Bounds on the spread of a π₁ hole in 2-cyclopentenone

2-Cyclopentenone, C₅H₆O, has the SMILES O=C1C=CCC1, whose order numbers its heavy atoms. Its heavy atoms are held planar, with these (x, y, z) in Å and their images under x → −x: O1 (0, −2.54, −0.08), C2 (0, −1.33, 0.04), C3 (0, −0.56, 1.31), C4 (0, 0.76, 1.05), C5 (0, 1.08, −0.43), C6 (0, −0.31, −1.11), H on C5 (0.88, 1.68, −0.70), H on C6 (−0.88, −0.48, −1.74). The other hydrogens lie on the outer bisectors, with C–H = 1.09 Å. π means odd in x. Ĥ is the Coulomb Hamiltonian of 8 π electrons (36 more are frozen) in 8 orbitals: π₁² π₂² π₃² π₄² of Hartree–Fock (RHF) in cc-pVDZ, and the 4 virtual π combinations closest to the STO-3G space. Its rounded integrals define a finite-basis problem, not the continuum one. Energies are in eV, with totals counted from E(RHF) = −267.704 Eh. The Fock levels are π₁ −17.56 (35% on H), π₂ −14.79 (32% on H), π₃ −13.50 (32% on O1), π₄ −10.26 (42% on C3), π₅ 5.06 (36% on C4), π₆ 9.35 (34% on C3), π₇ 15.30 (49% on H) and π₈ 19.82 (45% on H). Percentages are uncertified weights of orbitals on atoms (all H together) and, below, of vectors in excitations i → a of the RHF determinant (only the largest are listed).

ψ is the lowest of 1764 ¹A′ states (in Cs). An electron is suddenly removed from π₁. Bound the probability F(t) that the ion is left less than t above ψ, from k Lanczos steps on the normalized hole state. Their diagonal and off-diagonal elements a_k and b_k are fixed by its first 2k energy moments (ψ comes from an untimed, verified diagonalization). Bounds are rounded outwards. Widths are taken from the printed bounds; other table entries, intermediate steps and diagnostics use unrounded values.

The π₁ spin orbital has occupation 0.9931, and its hole spreads over 2352 ²A″ states with mean a₁ = 17.655, against Koopmans' 17.56. The variance, b₁² = 2.539², is 19% π₁ π₂ → π₈, 17% π₁² → π₇ and 16% π₂ π₄ → π₅. By Cantelli, F(14) ≤ 2.539²/(2.539² + 3.655²) ≈ 0.326 and F(26) ≥ 8.345²/(2.539² + 8.345²) ≈ 0.915.

With a₂ = 36.243 and b₂ = 9.229, the orthonormal polynomials at t = 20 are p₁ = 2.345/2.539 = 0.9236 and p₂ = (−16.243×0.9236 − 2.539)/9.229 = −1.9006. So a line at 20 can hold at most 1/(1 + 0.9236² + 1.9006²) < 0.184. It does so when the Lanczos matrix is extended to 3×3 with the diagonal element 20 − 9.229×0.9236/(−1.9006) ≈ 24.5, which gives the rounded weights 0.8084 at 16.9, 0.1829 at 20 and 0.0087 at 41.5. By the Chebyshev–Markov–Stieltjes inequalities, its weight below t, without and with that line, encloses the true one: F(20) is in [0.808, 0.992]. No gap is needed.

The chain goes on with (a, b) = (35.4, 12.6), (49.2, 16.9), …, and 32 steps take 57 ms. The table bounds F(t), and its last row the most that any cell of a fine partition of the energy axis can hold:
t | k = 1 | k = 2 | k = 4 | k = 8 | k = 16 | k = 32
14 | [0, 0.326] | [0, 0.076] | [0, 0.013] | [0, 0.006] | [0, 0.003] | [0, 0.001]
16 | [0, 0.703] | [0, 0.363] | [0, 0.137] | [0, 0.101] | [0, 0.051] | [0, 0.003]
17 | [0, 0.938] | [0, 0.881] | [0, 0.831] | [0, 0.808] | [0, 0.768] | [0.017, 0.695]
18 | [0.018, 1] | [0.228, 0.991] | [0.553, 0.975] | [0.623, 0.969] | [0.725, 0.956] | [0.810, 0.935]
19 | [0.219, 1] | [0.643, 0.991] | [0.816, 0.979] | [0.849, 0.973] | [0.872, 0.968] | [0.902, 0.960]
20 | [0.460, 1] | [0.808, 0.992] | [0.884, 0.983] | [0.905, 0.977] | [0.917, 0.974] | [0.941, 0.967]
22 | [0.745, 1] | [0.911, 0.993] | [0.928, 0.989] | [0.941, 0.984] | [0.954, 0.979] | [0.961, 0.975]
26 | [0.915, 1] | [0.958, 0.995] | [0.962, 0.994] | [0.969, 0.992] | [0.972, 0.990] | [0.976, 0.987]
any one line | ≤ 1 | ≤ 0.99 | ≤ 0.97 | ≤ 0.94 | ≤ 0.91 | ≤ 0.71

Diagonalization (uncertified) finds the main lines 0.47 at 16.89 (43% π₁ hole), 0.43 at 17.40 (40% π₁ hole), 0.053 at 19.00 (25% π₃ π₄ → π₅) and 0.010 at 21.40 (21% π₂ π₄ → π₆). The widest interval left, at t = 17, is 0.11 eV from the line at 16.89. No line has half the weight, but 32 steps do not prove it.

For each hole, the same bounds on F at a window's two ends bound the weight in it:
hole | occupation | a₁ | b₁ | k | heaviest Ritz line | window | weight in it
π₁ | 0.993 | 17.65 | 2.54 | 32 | 0.683 at 17.01 | 15 to 19 | [0.902, 0.959]
π₂ | 0.987 | 15.15 | 2.96 | 32 | 0.851 at 14.33 | 12 to 16 | [0.876, 0.878]
π₃ | 0.981 | 14.08 | 3.32 | 32 | 0.792 at 12.93 | 11 to 15 | [0.869, 0.871]
π₄ | 0.965 | 10.86 | 3.10 | 32 | 0.951 at 10.25 | 8 to 12 | [0.951, 0.952]